Driven Jaynes–Cummings model with a Kerr term: second level of a sector

A doublet (σz = ±1, σ₊ = σ₋† = |↑⟩⟨↓|) couples to an untruncated oscillator a. In units of a's quantum,
H = a†a + σz + 0.02a†²a² + 0.4(aσ₊ + a†σ₋) + 1.5(σ₊ + σ₋).
Enclose the second-lowest eigenvalue E among the states that H connects to |0,↓⟩ (no quanta).

Bounds are rounded outwards (lower ones down, upper ones up). Gaps and percentage errors come from the printed numbers.

aσ₊ annihilates |0,↓⟩, and σ₊ and a†σ₋ alternately generate |0,↓⟩, |0,↑⟩, |1,↓⟩, |1,↑⟩, |2,↓⟩, …. In this chain d(n) = ⟨n|H|n⟩ and β(n) = ⟨n−1|H|n⟩², counting sites from 0.
|j,↓⟩: d(2j) = 0.02j² + 0.98j − 1, β(2j) = 0.16j.
|j,↑⟩: d(2j+1) = 0.02j² + 0.98j + 1, β(2j+1) = 2.25.
Thus d = −1, 1, 0, 2, 1.04, 3.04, 2.12, 4.12, … and β = 0, 2.25, 0.16, 2.25, 0.32, 2.25, 0.48, 2.25, ….

For any weight q > 0, a link can lower the energy by at most qψ(n)² + (β/q)ψ(n−1)², by a completed square. So H ≥ diag R, with R(n) = d(n) − q(n) − β(n+1)/q(n+1) and q(0) = 0. For the tail, q(2j) = 0.5j and q(2j+1) = 3 give
R(2j) = 0.02j² + 0.98j − 1 − 0.5j − 0.75 = 0.02j² + 0.48j − 1.75,
R(2j+1) = 0.02j² + 0.98j + 1 − 3 − 0.32 = 0.02j² + 0.98j − 2.32.
Beyond site 7, R(n) ≥ R(8) = 0.49 ≥ x = −0.868, so there the pivots of H − x, eliminated inwards by p(n) = d(n) − x − β(n+1)/p(n+1), are at least q(n). From q(8) = 2, rounding down:
p(7): 4.988 − 0.64/2 → 4.668
p(6): 2.988 − 2.25/4.668 → 2.505
p(5): 3.908 − 0.48/2.505 → 3.716
p(4): 1.908 − 2.25/3.716 → 1.302
p(3): 2.868 − 0.32/1.302 → 2.622
p(2): 0.868 − 2.25/2.622 → 0.009
p(1): 1.868 − 0.16/0.009 → −15.91
p(0): −0.132 + 2.25/15.91 → 0.009
With one negative pivot, Sylvester's law of inertia allows at most one level below x, so E ≥ −0.868.

Cutting the chain after site 7 can only raise each level (Ritz). At x = −0.866, rounding up:
p(7): 4.986 → 4.986
p(6): 2.986 − 2.25/4.986 → 2.535
p(5): 3.906 − 0.48/2.535 → 3.717
p(4): 1.906 − 2.25/3.717 → 1.301
p(3): 2.866 − 0.32/1.301 → 2.621
p(2): 0.866 − 2.25/2.621 → 0.008
p(1): 1.866 − 0.16/0.008 → −18.134
p(0): −0.134 + 2.25/18.134 → −0.009
Two are negative, so E < −0.866.

Likewise, with more digits and enough sites to converge, for levels 1 to 3:
level | uncoupled | lower | upper
1 | −1 | −1.8328 | −1.8327
2 | 0 | −0.8670 | −0.8669
3 | 1 | 0.1362 | 0.1363
Levels 1 and 2 stay at least 0.965 apart.

Levels 1 to 3 have the mean spacing D ≈ 0.985. Each row is a separate certificate, whose pivots keep more digits than the worked ones.
last site kept | lower (pivots) | upper (chain cut there) | gap/D | time
1 | −1.32 (tail) | 1.81 | 3.2 | 2 ms
2 | −1.32 (tail) | −0.04 | 1.3 | 2 ms
4 | −0.874 | −0.849 | 0.025 | 2 ms
5 | −0.8679 | −0.8657 | 0.0022 | 2 ms
7 | −0.866954 | −0.866937 | 1.7e-5 | 3 ms
9 | −0.866945502 | −0.866945453 | 5.0e-8 | 3 ms
(tail): set by the least R further out.

The uncertified eigenvector's largest weights are 68.6% on |1,↓⟩, 22.5% on |1,↑⟩ and 4.2% on |2,↓⟩, with ⟨a†a⟩ ≈ 1.01 and ⟨σz⟩ ≈ −0.536. Second-order perturbation theory about site 2 gives 0 − 0.16/1 − 2.25/2 ≈ −1.285, which is too low by 42% of D.